The Hartree–Fock weight in CH₂CHNNCHCH₂, from energy moments

C₄H₆N₂ is the planar all-trans zigzag CH₂–CH–N–N–CH–CH₂, numbered 1 to 6 in that order. Its chain bonds lie in the yz plane at ±30° to +y, with the even atoms towards +z, and all its angles are 120°. Its bonds, and their symmetric copies, are C1–C2 = 1.34, C2–N3 = 1.39, N3–N4 = 1.25 and C–H = 1.09 Å. Ĥ is the Coulomb Hamiltonian of 6 π electrons (38 more are frozen) in 6 orbitals: π₁² π₂² π₃² of Hartree–Fock (RHF) in cc-pVDZ, and the 3 virtual π combinations closest to the STO-3G space. Its rounded integrals define a finite-basis problem, not the continuum one. Energies are in mEh, with totals counted from E(RHF) = −263.782 Eh. The Fock levels are π₁ −562 (38% each on N3 and N4), π₂ −416 (27% each on C2 and C5), π₃ −331 (26% each on C1 and C6), π₄ 134 (26% each on N3 and N4), π₅ 298 (26% each on C2 and C5) and π₆ 373 (20% each on N3 and N4). Percentages are uncertified weights of orbitals on atoms and, below, of vectors in excitations i → a of the RHF determinant (only the largest are listed).

ψ is the lowest of 92 ¹Ag states (in C₂h), with energy E₀. Bound w = |⟨Φ|ψ⟩|², for the RHF determinant Φ, from its Lanczos coefficients a_k (diagonal) and b_k, which encode its energy moments, and a sharp floor under the second level. Bounds are rounded outwards. Widths are taken from the printed bounds; other table entries, intermediate steps and diagnostics use unrounded values.

As exceptions, (V/D)², the share of the variance and the share of the slack come from the printed numbers.

The second ¹Ag level (29% π₂ → π₄), rounded down, is β = 198. A verified Cholesky factorization of Ĥ − β plus a rank-one term proves that only ψ lies below it (this step needs the whole matrix, and is not timed below). So w is Φ's whole weight below 198. These are the heaviest excitations in ψ, each with the norm V and mean energy D of its part of ĤΦ, and the first-order weight (V/D)² (all uncertified):
excitation | coupling V | energy D | (V/D)² | weight in ψ
π₂ π₃ → π₄ π₅ | 89 | 900 | 0.0098 | 0.022
π₃² → π₄² | 63 | 554 | 0.013 | 0.019
π₁ π₃ → π₄ π₆ | 90 | 1022 | 0.0078 | 0.015
π₂ π₃ → π₅ π₆ | 82 | 1204 | 0.0046 | 0.0080
π₁² → π₄² | 81 | 904 | 0.0080 | 0.0071

Their V² make up 52% of the variance, b₁² = 253.37². With a₁ = 0, Cantelli's inequality gives w ≥ 198²/(198² + 253.37²) ≈ 0.379. Next, a₂ = 758.82, so the Ritz values are 379.41 ∓ √(379.41² + 253.37²) = −76.82 and 835.64. As E₀ is below the first, averaging (Ĥ − 835.64)² in Φ gives w ≤ (253.37² + 835.64²)/912.46² ≈ 0.916 (Gauss). For the other side, the pivots of the Lanczos matrix minus β start from d₁ = −198, with d₂ = 758.82 − 198 + 253.37²/198 = 885.0. Closing the chain with a* = β + b₂²/d₂ = 198 + 365.63²/885.0 = 349.1 makes β an eigenvalue, with the levels −110.9, 198 and 1020.7 (Gauss–Radau) and the lowest eigenvector (1, −0.4376, 0.3479). No spectrum with these moments has less weight below β (Chebyshev–Markov–Stieltjes), so w ≥ 1/(1 + 0.4376² + 0.3479²) ≈ 0.761.

Repeating this for 7 steps (0.2 ms to find a_k and b_k), the lowest levels also enclose E₀ (Lehmann, Ritz). The last column uses the uncertified w = 0.8807:
k | a_k | b_k | d_k | a* | E₀ ≥ | E₀ ≤ | w ≥ | w ≤ | width/(1 − w)
1 | 0 | 253 | −198 | −126 | −324.3 | 0 | 0.379 | 1 | 5.2
2 | 759 | 366 | 885 | 349 | −110.9 | −76.8 | 0.761 | 0.916 | 1.3
3 | 1288 | 508 | 939 | 473 | −91.1 | −85.8 | 0.857 | 0.891 | 0.28
4 | 1440 | 704 | 967 | 710 | −88.6 | −87.3 | 0.8745 | 0.8843 | 0.082
5 | 1541 | 586 | 831 | 611 | −88.00 | −87.72 | 0.8791 | 0.8818 | 0.023
6 | 1474 | 636 | 863 | 666 | −87.879 | −87.814 | 0.88032 | 0.88105 | 0.0061
7 | 1512 | 721 | 846 | 813 | −87.855 | −87.836 | 0.88060 | 0.88084 | 0.0020

At k = 3, 70% of the slack is in the lower bound, whose spectrum puts 0.057 at 198. The true second level has 0.0021, and the heaviest excited levels have 0.020 at 435 (47% π₃ → π₅), 0.013 at 604 (24% π₂ π₃ → π₄ π₅) and 0.037 at 723 (13% π₂ π₃ → π₄ π₅), uncertified. Lowering β to 55 or −31 would leave w ≥ 0.793 or 0.525. Knowing E₀ = −87.85 would give Eckart's w ≥ 198/285.85 ≈ 0.692, and Gordon's w ≤ 1/(1 + (87.85/253.37)²) ≈ 0.893, and then [0.860, 0.884] at k = 2, [0.8775, 0.8814] at k = 3 and [0.87991, 0.88086] at k = 4.

Varying C1–C2, with new orbitals each time:
C1–C2 | b₁ | a₂ | b₂ | β | w ≥ (Cantelli) | w at k = 2 | w later | heaviest excitation
1.20 Å | 253 | 839 | 361 | 277 | 0.545 | [0.835, 0.929] | [0.9035, 0.9049] at k = 5 | 1.5% π₃² → π₄²
1.34 Å | 253 | 759 | 366 | 198 | 0.379 | [0.761, 0.916] | [0.8791, 0.8818] at k = 5 | 2.2% π₂ π₃ → π₄ π₅
1.50 Å | 254 | 687 | 386 | 110 | 0.157 | [0.602, 0.902] | [0.8412, 0.8436] at k = 6 | 3.9% π₂ π₃ → π₄ π₅
1.60 Å | 255 | 650 | 401 | 60 | 0.052 | [0.448, 0.894] | [0.8103, 0.8127] at k = 7 | 5.2% π₂ π₃ → π₄ π₅

So w falls at each step from 1.20 Å to 1.60 Å.